Casimir bounds for V₁₄ as a hexacapped hexagonal bipyramid

All 14 sites are V⁴⁺ (s = 1/2). H = Σ J Sᵢ·Sⱼ over 36 bonds (model values, cm⁻¹):
J = 100 on the path 1–2–…–6, 1–6, 1–7, 1–12, 1–13, 1–14, 2–7, 2–8, 2–13, 2–14, 3–8, 3–9, 3–13, 3–14, 4–9, 4–10, 4–13, 4–14, 5–10, 5–11, 5–13, 5–14, 6–11, 6–12, 6–13, 6–14
J = 60 on 7–13, 8–14, 9–13, 10–14, 11–13, 12–14
Bound E₀, the lowest of its 16,384 energies, by splitting H into solvable pieces.

Bounds are rounded outwards (lower ones down, upper ones up). Gaps, the slack and its shares come from the printed numbers.

If H is a sum of pieces, E₀ is at least the sum of their lowest eigenvalues. S(A) sums the spins on the sites A, so S(A)² = Σ s(s+1) + 2Σ Sᵢ·Sⱼ. Two such spins of sizes a and b, coupled to c (written a ⊗ b → c), have S(A)·S(B) = [c(c+1) − a(a+1) − b(b+1)]/2. Images are under the 12 symmetries generated by (2 6)(3 5)(7 12)(8 11)(9 10)(13 14) and (1 2)(3 6)(4 5)(8 12)(9 11).

Minimizing each bond, E₀ ≥ −30×100×(1/2)×(1/2 + 1) − 6×60×(1/2)×(1/2 + 1) = −2520. That would need S₁₃·S(1…7,9,11) = −9×0.75 = −6.75, below its minimum −2.75.

A star is a site with some of its neighbours. A linear program shares the couplings among stars:
  30 S₁₃·S(1…7,9,11) ≥ −30×(1/2)×(9/2 + 1) = −82.5; likewise S₁₄·S(1…6,8,10,12)
  30 S₁·S(2,6,7,12,13,14) ≥ −30×(1/2)×(3 + 1) = −60 [6 images]
  20 S₁·S(2,7,12,13,14) ≥ −20×(1/2)×(5/2 + 1) = −35 [12 images]
  30 S₇·S(1,2,13) ≥ −30×(1/2)×(3/2 + 1) = −37.5 [6 images]
Pairs in several pieces get their full J: 2×30 + 2×20 = 100 on 1–2, 1–7, 1–13; 2×30 = 60 on 7–13 (and pairs equivalent by symmetry). So E₀ ≥ −2×82.5 − 6×60 − 12×35 − 6×37.5 = −1170. No weights do better: ⟨Sᵢ·Sⱼ⟩ = −0.25 on 1–2; −11/24 on 1–7; −7/24 on 1–13; −1/3 on 7–13 (and images) obeys all such inequalities at this energy. But it makes S(1,2,7,13)² = 3 + 2×(−0.25 − 2×11/24 − 2×7/24 − 1/3) = −7/6, below its minimum 0.

Adding triangles and tetrahedra:
  40 S₁₃·S(1…6) ≥ −40×(1/2)×(3 + 1) = −80; likewise S₁₄·S(1…6)
  30 S(1,2,7,13)² ≥ 0 [6 images]
  20 S(1,2,7)² ≥ 20×(1/2)×(3/2) = 15; likewise S(1,6,12)², S(2,3,8)², S(3,4,9)², S(4,5,10)² and S(5,6,11)²
Pairs in several pieces get their full J: 60 + 40 = 100 on 1–2, 1–7, 1–13 (and pairs equivalent by symmetry). Subtract the squares' s(s+1) terms, 1080×0.75 = 810. So E₀ ≥ −2×80 + 6×15 − 810 = −880. Bicliques such as S(13,14)·S(1…6) gain nothing.

S(A)², S(B)² and S(A)·S(B) commute, so mixed pieces are solvable too, bonded or not:
  25.6 S₁·S(2,6,7,12,13,14) + 3.2 S(2,6,7,12,13,14)² is least at 1/2 ⊗ 2 → 3/2: 25.6×(−1.5) + 3.2×6 = −19.2 [6 images]
  26 S₁·S(2,7,12,13,14) + 3.1 S(2,7,12,13,14)² is least at 1/2 ⊗ 3/2 → 1: 26×(−1.25) + 3.1×3.75 = −20.875 [12 images]
  −3.2 S(1,4)·S(2,3,8) + 1.6 S(2,3,8)² is least at 1 ⊗ 1/2 → 3/2: −3.2×0.5 + 1.6×0.75 = −0.4 [6 images]
  −9.4 S(7,13)·S(3,8,14) + 2.3 S(7,13)² + 3.3 S(3,8,14)² is least at 1 ⊗ 1/2 → 3/2: −9.4×0.5 + 2.3×2 + 3.3×0.75 = 2.375 [12 images]
Pairs in several pieces get their full J: 2×26 + 2×25.6 + 3.2 − 2×3.2 = 100 on 1–2; 6.4 − 2×3.2 = 0 on 1–3; 2×26 + 25.6 + 6.6 + 6.4 + 6.2 + 3.2 = 100 on 1–7; 6.4 + 6.2 − 3.2 − 9.4 = 0 on 1–8; 2×26 + 25.6 + 6.6 + 2×6.4 + 2×6.2 − 9.4 = 100 on 1–13; 6.4 + 2×6.2 − 2×9.4 = 0 on 7–8; 2×6.6 + 2×6.4 + 4×6.2 + 2×4.6 = 60 on 7–13; 2×6.4 + 4×6.2 − 4×9.4 = 0 on 7–14; 6×6.4 + 12×6.2 − 12×9.4 = 0 on 13–14 (and pairs equivalent by symmetry). Subtract the squares' s(s+1) terms, 504×0.75 = 378. So E₀ ≥ −6×19.2 − 12×20.875 − 6×0.4 + 12×2.375 − 378 = −717.6.

Any state's mean energy bounds E₀ from above. A collinear state with 7…14 down frustrates 1–2, 1–6, 2–3, 3–4, 4–5, 5–6, 7–13, 8–14, 9–13, 10–14, 11–13, 12–14 and gives −24×25 + 6×15 + 6×25 = −360. In a coupled state Sᵢ acts as gᵢS(A) (projection theorem), with g = 1 at first. Joining A to B adds the energy K times the product S(A)·S(B), where K = Σ J gᵢgⱼ over the bonds between them:
  Align S(1,6) to 1: g = 1/2, inner bonds 100×0.25 = 25.
  Align S(3,4) to 1: g = 1/2, inner bonds 100×0.25 = 25.
  Align S(7,8) to 1: g = 1/2.
  Align S(10,11) to 1: g = 1/2.
  Align S(13,14) to 1: g = 1/2.
  S(3,4) with S₉, 1 ⊗ 1/2 → 1/2: product (0.75 − 2 − 0.75)/2 = −1, K = 2×100×(1/2) = 100, energy −100; g scales by (2 − 1)/0.75 = 4/3 and −1/3.
  S(3,4,9) with S(13,14), 1/2 ⊗ 1 → 1/2: product (0.75 − 0.75 − 2)/2 = −1, K = 4×100×(1/2)×(2/3) + 60×(−1/3)×(1/2) = 370/3, energy −370/3; g scales by (0.75 − 1)/0.75 = −1/3 and 4/3.
  S₅ with S(10,11), 1/2 ⊗ 1 → 1/2: product (0.75 − 0.75 − 2)/2 = −1, K = 2×100×(1/2) = 100, energy −100; g scales by (0.75 − 1)/0.75 = −1/3 and 4/3.
  S₂ with S(5,10,11), 1/2 ⊗ 1/2 → 1: product (2 − 0.75 − 0.75)/2 = 0.25, K = 0, energy 0; g scales by 1/2 and 1/2.
  S(2,5,10,11) with S(7,8), 1 ⊗ 1 → 0: product (0 − 2 − 2)/2 = −2, K = 2×100×(1/2)×(1/2) = 50, energy −100.
  S(1,6) with S(3,4,9,13,14), 1 ⊗ 1/2 → 1/2: product (0.75 − 2 − 0.75)/2 = −1, K = 4×100×(1/2)×(2/3) = 400/3, energy −400/3; g scales by (2 − 1)/0.75 = 4/3 and −1/3.
  S(1,3,4,6,9,13,14) with S₁₂, 1/2 ⊗ 1/2 → 0: product (0 − 0.75 − 0.75)/2 = −0.75, K = 2×100×(2/3) + 60×(−2/9) = 120, energy −90.
So E₀ ≤ 2×25 − 3×100 − 370/3 − 400/3 − 90 = −1790/3, with S = 0.

method | certified E₀ | relative gap to −655.42
36 bonds | ≥ −2520.00 | 284%
+ 1370 stars | ≥ −1170.00 | 79%
+ 36 triangles and tetrahedra | ≥ −880.00 | 34%
+ 129 bicliques | ≥ −880.00 | 34%
36 pieces as above | ≥ −717.60 | 9.5%
best mixed pieces found on pairs, ≤ 6 connected sites, stars or bicliques (0.2 s) | ≥ −714.60 | 9.0%
SDP, ⟨O†O⟩ ≥ 0 for O linear in the spins (13 moments, <0.1 s) | ≥ −1080.01 | 65%
SDP, O quadratic (297 moments, 0.5 s) | ≥ −673.78 | 2.8%
collinear | ≤ −360.00 | 45%
coupled | ≤ −596.66 | 9.0%
diagonalization (blocks ≤ 1001, 1 s) | −655.43 to −655.42 | 0

Uncertified ⟨Sᵢ·Sⱼ⟩, averaged over images, in the ground state (coupled state in brackets): 0.158 (0.083) on 1–2, −0.397 (−0.333) on 1–7, −0.279 (−0.222) on 1–13, 0.168 (0.056) on 7–13. The last split's slack, −655.42 + 717.6 = 62.18, divides among its pieces by how far their means in that state (from unrounded correlations) exceed their minima:
piece | mean | minimum | share with images
−9.4 S(7,13)·S(3,8,14) + 2.3 S(7,13)² + 3.3 S(3,8,14)² | 4.64 | 2.375 | 44%
26 S₁·S(2,7,12,13,14) + 3.1 S(2,7,12,13,14)² | −19.1 | −20.875 | 34%
25.6 S₁·S(2,6,7,12,13,14) + 3.2 S(2,6,7,12,13,14)² | −17.7 | −19.2 | 14%
−3.2 S(1,4)·S(2,3,8) + 1.6 S(2,3,8)² | 0.37 | −0.4 | 7%
Rounding makes the shares total 99%.

Diagonalization finds S = 1 for the ground state, not the coupled state's 0. It puts other total spins, led by 0, above −635.65, so at least 19.77 cm⁻¹ higher.